Rydberg blockade on a truncated cube, at detuning Δ = 4

Among 24 atoms, the blockaded pairs are the path 1–2–…–24, 1–3, 1–17, 2–11, 4–6, 5–20, 7–9, 8–24, 10–12, 13–15, 14–23, 16–18, 19–21, 22–24. No such pair may be doubly excited. In units of half the Rabi frequency, H = −Σ σˣᵢ − Δk on the allowed configurations, where k counts excited atoms and Δ = 4. Bound the lowest energy E₀.

Bounds, including those on Hψ/ψ, ⟨k⟩ and the cliques' levels, are rounded outwards (lower ones down, upper ones up) unless marked ≈. Widths come from the printed bounds.

Keeping the blockade only inside the cliques {1,2,3}, {4,5,6}, {7,8,9}, {10,11,12}, {13,14,15}, {16,17,18}, {19,20,21}, {22,23,24} enlarges the space, which can only lower the energy. Each clique is then a superatom whose drive grows as √size, with lowest level −(4 + √(16 + 4×3))/2 > −4.646, so E₀ ≥ −8×4.646 = −37.168.

Off-diagonal elements are ≤ 0, so E₀ ≥ min Hψ/ψ for any ψ > 0 (Barta). The N(k) configurations with k excitations leave at most F(k) atoms free to be excited. Take ψ = 1.54ᵏ. Then Hψ/ψ (last column) is lowest for an excited set that leaves the most free:
k | N | such a set | its free atoms | F | −k/1.54 − 4k − 1.54F ≥
0 | 1 | {} | {1…24} | 24 | −36.96
1 | 24 | {1} | {4…16,18…24} | 20 | −35.45
2 | 240 | {1,4} | {7…16,18…24} | 17 | −35.48
3 | 1296 | {1,4,7} | {10…16,18…24} | 14 | −35.51
4 | 4092 | {1,4,18,20} | {7…15,22,23,24} | 12 | −37.08
5 | 7632 | {1,4,7,18,20} | {10…15,22,23,24} | 9 | −37.11
6 | 8056 | {1,4,7,10,13,16} | {19…24} | 6 | −37.14
7 | 4272 | {1,4,7,10,13,16,19} | {22,23,24} | 3 | −37.17
8 | 828 | {1,4,7,10,13,16,19,22} | {} | 0 | −37.2
So this ψ gives E₀ ≥ −37.20. From above, ψ = 2.3ᵏ weights the rows by N×5.29ᵏ, mostly k = 5 (2.6%), k = 6 (14.5%), k = 7 (40.8%) and k = 8 (41.8%). The unrounded weights give ⟨k⟩ ≥ 7.212, so E₀ ≤ −(4 + 2/2.3)⟨k⟩ ≤ −35.11.

Now let ψ be any function of k. Barta gives E₀ ≥ −37.17 if every ratio r(k) = ψ(k+1)/ψ(k) has F(k)r(k) ≤ 37.17 − 4k − k/r(k−1). Rounding each down:
  r(0) = 37.17/24 → 1.548
  r(1) = (37.17 − 4 − 1/1.548)/20 → 1.626
  r(2) = (37.17 − 8 − 2/1.626)/17 → 1.643
  r(3) = (37.17 − 12 − 3/1.643)/14 → 1.667
  r(4) = (37.17 − 16 − 4/1.667)/12 → 1.564
  r(5) = (37.17 − 20 − 5/1.564)/9 → 1.552
  r(6) = (37.17 − 24 − 6/1.552)/6 → 1.55
  r(7) = (37.17 − 28 − 7/1.55)/3 → 1.551
and finally 37.17 − 32 − 8/1.551 ≈ 0.012 ≥ 0. This is a tridiagonal eigenproblem with squared off-diagonals (k+1)F(k) = 24, 40, 51, 56, 60, 54, 42, 24. Rayleigh's upper bound replaces F(k) by its mean (k+1)N(k+1)/N(k), giving 24, 2²×240/24 ≈ 40.0, 3²×1296/240 ≈ 48.6, 4²×4092/1296 ≈ 50.5, 5²×7632/4092 ≈ 46.6, 6²×8056/7632 ≈ 38.0, 7²×4272/8056 ≈ 26.0, 8²×828/4272 ≈ 12.4.

Barta's and Rayleigh's bounds, each optimized separately, with parameters counted after symmetry and widths relative to the 3.658 that driving provably gains below −32:
  ψ(k), from the two tridiagonal eigenvalues (8 parameters): [−37.1644, −35.1516], 55%
  × a factor per free atom (9 parameters, 0.2 s): [−36.0493, −35.6031], 12%
  eigenvector (all 26,441 configurations, 0.1 s): [−35.6581, −35.6580]

With 9 parameters, the ψ found by minimizing ⟨H⟩ has min Hψ/ψ ≈ −42.20, while Barta's best ψ has ⟨H⟩ ≈ −35.50.

Eigenvectors also give E₀ ≥ −33.8624 at Δ = 3.75 and −37.4732 at 4.25. By concavity in Δ, the ground state's ⟨k⟩ lies between 4(35.658 − 33.8624) = 7.1824 and 4(37.4732 − 35.658) = 7.2608. So a measurement finds one of the 828 maximum independent sets with probability ≥ ⟨k⟩ − 7 ≥ 0.1824 (numerically 0.45).